Onsager's bound for Hg²³⁺

In atomic units and in the continuum, 57 electrons around a fixed charge 80 have H = Σ (pᵢ²/2 − 80/rᵢ) + Σ 1/rᵢⱼ, with 1596 pairs. Bound the lowest energy E.

Final and intermediate bounds are rounded outwards (lower ones down, upper ones up), with their coefficients rounded in the safe direction. Gaps and percentages come from the printed numbers.

1. Bare shells. The repulsion is positive and can be dropped. The levels −3200/n², with 2n² places each, fill as 2, 8, 18, 29, so E ≥ −3200·(2 + 8/4 + 18/9 + 29/16) = −25000.

2. Screened shells. Let v = δ/(e^(δr) − 1). Lowering the centrifugal 1/r² to v² + δv makes −80v solvable (Eckart), with levels −(80/n − nδ/2)²/2 for all ℓ < n. Once n²δ ≥ 160 a level counts as 0, which is higher. Their filled sum is at least
S = −(80 − δ/2)² − 4(40 − δ)² − 9(80/3 − 3δ/2)² − (29/2)(20 − 2δ)² = −25000 + 2280δ − 165δ²/2.
A cloud with potential Q(1/r − v) turns p²/2 − 80/r into Q/80 of the screened operator plus 1 − Q/80 of the bare one, and each is filled separately.

3. Onsager's inequality. The kernel (1 − e^(−μr))/r < 1/r is positive definite, and completing its square about a potential u(r)/r with u(0) = 0 gives Σ 1/rᵢⱼ ≥ Σ u(rᵢ)/rᵢ − ½∫(u′² + u″²/μ²)dr − 57μ/2. For u = Q(1 − rv) the integral term is Q²(δ + δ³/(5μ²))(15 − π²)/36, and (15 − π²)/36 < 1/7. The best μ/δ is near (4Q²/1995)^(1/3). Here and below, the rows show the best Q from a scan of integers, and a few others.
Q = 28, μ = 1.2δ: E ≥ (7/20)S − (13/20)·25000 − (784/7 + 784/(35·1.2²) + 57·1.2/2)δ ≥ −25000 + 636.2δ − 28.88δ², at least −21500 for δ = 11.
Q = 42, μ = 1.5δ: E ≥ (21/40)S − (19/40)·25000 − (1764/7 + 1764/(35·1.5²) + 57·1.5/2)δ ≥ −25000 + 879.8δ − 43.32δ², at least −20540 for δ = 10.
Q = 57, μ = 1.9δ: E ≥ (57/80)S − (23/80)·25000 − (3249/7 + 3249/(35·1.9²) + 57·1.9/2)δ ≥ −25000 + 1080δ − 58.79δ², at least −20040 for δ = 9.2.
Q = 67, μ = 2.1δ: E ≥ (67/80)S − (13/80)·25000 − (4489/7 + 4489/(35·2.1²) + 57·2.1/2)δ ≥ −25000 + 1179δ − 69.10δ², at least −19980 for δ = 8.5.

4. A trial state. For this bound, take the filling 1s² 2p⁶ 2s² 3d¹⁰ 3s² 3p⁶ 4f¹⁴ 4s² 4p⁶ 4d⁷, which needn't be the atom's own. Average over determinants and drop exchange. By Newton's theorem each pair repels by at most ⟨1/r⟩ of its later member, so each subshell sees a point charge Z* and can be hydrogenic. Within a nodeless one there is a further factor 1 − C(4n, 2n)/16ⁿ, at most 5/8 for 1s, 0.73 for 2p, 0.78 for 3d and 0.81 for 4f. Some combination of hydrogenic 3d and 4d is orthogonal to the 3d already chosen, and serves as 4d with energy at most −Z*²/32; likewise for 2s, 3s, 3p, 4s and 4p.
1s²: Z* = 80 − 5/16 = 79.6875, energy −2·79.6875²/2 ≤ −6350
2p⁶: Z* = 80 − 2 − 2.5·0.73 = 76.175, energy −6·76.175²/8 ≤ −4351
2s²: Z* = 80 − 8 − 0.5 = 71.5, energy −2·71.5²/8 ≤ −1278
3d¹⁰: Z* = 80 − 10 − 4.5·0.78 = 66.49, energy −10·66.49²/18 ≤ −2456
3s²: Z* = 80 − 20 − 0.5 = 59.5, energy −2·59.5²/18 ≤ −393
3p⁶: Z* = 80 − 22 − 2.5 = 55.5, energy −6·55.5²/18 ≤ −1026
4f¹⁴: Z* = 80 − 28 − 6.5·0.81 = 46.735, energy −14·46.735²/32 ≤ −955
4s²: Z* = 80 − 42 − 0.5 = 37.5, energy −2·37.5²/32 ≤ −87
4p⁶: Z* = 80 − 44 − 2.5 = 33.5, energy −6·33.5²/32 ≤ −210
4d⁷: Z* = 80 − 50 − 3 = 27, energy −7·27²/32 ≤ −159
The sum is −17265, and rounding up, E ≤ −17260.

Result: −19980 ≤ E ≤ −17260. Relative to the trial state's total binding, 17260, the gaps are 44.8% (no repulsion) and 15.8% (Onsager). Screening with Q = 67 closes 64.9% of the first gap.

Uncertified slack: at Q = 67 and δ = 8.5 the true one-particle levels are 1s² −2923, 2s² −545, 2p⁶ −541, 3s² −138, 3p⁶ −134, 3d¹⁰ −124, 4s² −32, 4p⁶ −29, 4d¹⁰ −23, 4f¹¹ −12. They sum to about −13102, against (67/80)S − (13/80)·25000 ≈ −13761, so step 2 loses 659. A numerical mean field with exchange gives −18192, which is 932 below the trial bound. That leaves 1129 of the gap 2720 to Onsager's step and that estimate's own error.

Second case. Onsager's bound for Ac³²⁺. 57 electrons around a fixed charge 89 have H = Σ (pᵢ²/2 − 89/rᵢ) + Σ 1/rᵢⱼ, with 1596 pairs.

1. Bare shells. The levels −7921/(2n²), with 2n² places each, fill as 2, 8, 18, 29, so E ≥ −(7921/2)·(2 + 8/4 + 18/9 + 29/16) = −990125/32 ≥ −30950.

2. Screened shells. Their filled sum is at least
S = −(89 − δ/2)² − 4(89/2 − δ)² − 9(89/3 − 3δ/2)² − (29/2)(89/4 − 2δ)² = −990125/32 + 5073δ/2 − 165δ²/2.

3. Onsager's inequality. The kernel (1 − e^(−μr))/r < 1/r is positive definite, and completing its square about a potential u(r)/r with u(0) = 0 gives Σ 1/rᵢⱼ ≥ Σ u(rᵢ)/rᵢ − ½∫(u′² + u″²/μ²)dr − 57μ/2. The best μ/δ is near (4Q²/1995)^(1/3).
Q = 28, μ = 1.2δ: E ≥ (28/89)S − (61/89)·30950 − (784/7 + 784/(35·1.2²) + 57·1.2/2)δ ≥ −30950 + 636.2δ − 25.96δ², at least −27060 for δ = 12.
Q = 42, μ = 1.5δ: E ≥ (42/89)S − (47/89)·30950 − (1764/7 + 1764/(35·1.5²) + 57·1.5/2)δ ≥ −30950 + 879.8δ − 38.94δ², at least −25990 for δ = 11.
Q = 57, μ = 1.9δ: E ≥ (57/89)S − (32/89)·30950 − (3249/7 + 3249/(35·1.9²) + 57·1.9/2)δ ≥ −30950 + 1080δ − 52.84δ², at least −25440 for δ = 10.
Q = 67, μ = 2.1δ: E ≥ (67/89)S − (22/89)·30950 − (4489/7 + 4489/(35·2.1²) + 57·2.1/2)δ ≥ −30950 + 1179δ − 62.11δ², at least −25360 for δ = 9.5.

4. A trial state.
1s²: Z* = 89 − 5/16 = 88.6875, energy −2·88.6875²/2 ≤ −7865
2p⁶: Z* = 89 − 2 − 2.5·0.73 = 85.175, energy −6·85.175²/8 ≤ −5441
2s²: Z* = 89 − 8 − 0.5 = 80.5, energy −2·80.5²/8 ≤ −1620
3d¹⁰: Z* = 89 − 10 − 4.5·0.78 = 75.49, energy −10·75.49²/18 ≤ −3165
3s²: Z* = 89 − 20 − 0.5 = 68.5, energy −2·68.5²/18 ≤ −521
3p⁶: Z* = 89 − 22 − 2.5 = 64.5, energy −6·64.5²/18 ≤ −1386
4f¹⁴: Z* = 89 − 28 − 6.5·0.81 = 55.735, energy −14·55.735²/32 ≤ −1359
4s²: Z* = 89 − 42 − 0.5 = 46.5, energy −2·46.5²/32 ≤ −135
4p⁶: Z* = 89 − 44 − 2.5 = 42.5, energy −6·42.5²/32 ≤ −338
4d⁷: Z* = 89 − 50 − 3 = 36, energy −7·36²/32 ≤ −283
The sum is −22113, and rounding up, E ≤ −22110.

Result: −25360 ≤ E ≤ −22110. Relative to the trial state's total binding, 22110, the gaps are 40.0% (no repulsion) and 14.7% (Onsager). Screening with Q = 67 closes 63.2% of the first gap.

Uncertified slack: at Q = 67 and δ = 9.5 the true one-particle levels are 1s² −3651, 2s² −706, 2p⁶ −700, 3s² −197, 3p⁶ −192, 3d¹⁰ −182, 4s² −59, 4p⁶ −55, 4d¹⁰ −48, 4f¹¹ −35. They sum to about −17593, against (67/89)S − (22/89)·30950 ≈ −18408, so step 2 loses 815. A numerical mean field with exchange gives −23231, which is 1121 below the trial bound. That leaves 1314 of the gap 3250 to Onsager's step and that estimate's own error.

Third case. Onsager's bound for Rf⁴⁷⁺. 57 electrons around a fixed charge 104 have H = Σ (pᵢ²/2 − 104/rᵢ) + Σ 1/rᵢⱼ, with 1596 pairs.

1. Bare shells. The levels −5408/n², with 2n² places each, fill as 2, 8, 18, 29, so E ≥ −5408·(2 + 8/4 + 18/9 + 29/16) = −42250.

2. Screened shells. Their filled sum is at least
S = −(104 − δ/2)² − 4(52 − δ)² − 9(104/3 − 3δ/2)² − (29/2)(26 − 2δ)² = −42250 + 2964δ − 165δ²/2.

3. Onsager's inequality. The kernel (1 − e^(−μr))/r < 1/r is positive definite, and completing its square about a potential u(r)/r with u(0) = 0 gives Σ 1/rᵢⱼ ≥ Σ u(rᵢ)/rᵢ − ½∫(u′² + u″²/μ²)dr − 57μ/2. The best μ/δ is near (4Q²/1995)^(1/3).
Q = 28, μ = 1.2δ: E ≥ (7/26)S − (19/26)·42250 − (784/7 + 784/(35·1.2²) + 57·1.2/2)δ ≥ −42250 + 636.2δ − 22.22δ², at least −37700 for δ = 14.
Q = 42, μ = 1.5δ: E ≥ (21/52)S − (31/52)·42250 − (1764/7 + 1764/(35·1.5²) + 57·1.5/2)δ ≥ −42250 + 879.8δ − 33.32δ², at least −36450 for δ = 13.
Q = 57, μ = 1.9δ: E ≥ (57/104)S − (47/104)·42250 − (3249/7 + 3249/(35·1.9²) + 57·1.9/2)δ ≥ −42250 + 1080δ − 45.22δ², at least −35810 for δ = 12.
Q = 67, μ = 2.1δ: E ≥ (67/104)S − (37/104)·42250 − (4489/7 + 4489/(35·2.1²) + 57·2.1/2)δ ≥ −42250 + 1179δ − 53.15δ², at least −35720 for δ = 11.

4. A trial state.
1s²: Z* = 104 − 5/16 = 103.6875, energy −2·103.6875²/2 ≤ −10751
2p⁶: Z* = 104 − 2 − 2.5·0.73 = 100.175, energy −6·100.175²/8 ≤ −7526
2s²: Z* = 104 − 8 − 0.5 = 95.5, energy −2·95.5²/8 ≤ −2280
3d¹⁰: Z* = 104 − 10 − 4.5·0.78 = 90.49, energy −10·90.49²/18 ≤ −4549
3s²: Z* = 104 − 20 − 0.5 = 83.5, energy −2·83.5²/18 ≤ −774
3p⁶: Z* = 104 − 22 − 2.5 = 79.5, energy −6·79.5²/18 ≤ −2106
4f¹⁴: Z* = 104 − 28 − 6.5·0.81 = 70.735, energy −14·70.735²/32 ≤ −2189
4s²: Z* = 104 − 42 − 0.5 = 61.5, energy −2·61.5²/32 ≤ −236
4p⁶: Z* = 104 − 44 − 2.5 = 57.5, energy −6·57.5²/32 ≤ −619
4d⁷: Z* = 104 − 50 − 3 = 51, energy −7·51²/32 ≤ −568
The sum is −31598, and rounding up, E ≤ −31590.

Result: −35720 ≤ E ≤ −31590. Relative to the trial state's total binding, 31590, the gaps are 33.7% (no repulsion) and 13.1% (Onsager). Screening with Q = 67 closes 61.3% of the first gap.

Uncertified slack: at Q = 67 and δ = 11 the true one-particle levels are 1s² −5049, 2s² −1022, 2p⁶ −1016, 3s² −319, 3p⁶ −313, 3d¹⁰ −301, 4s² −116, 4p⁶ −112, 4d¹⁰ −103, 4f¹¹ −88. They sum to about −26666, against (67/104)S − (37/104)·42250 ≈ −27677, so step 2 loses 1011. A numerical mean field with exchange gives −33040, which is 1450 below the trial bound. That leaves 1669 of the gap 4130 to Onsager's step and that estimate's own error.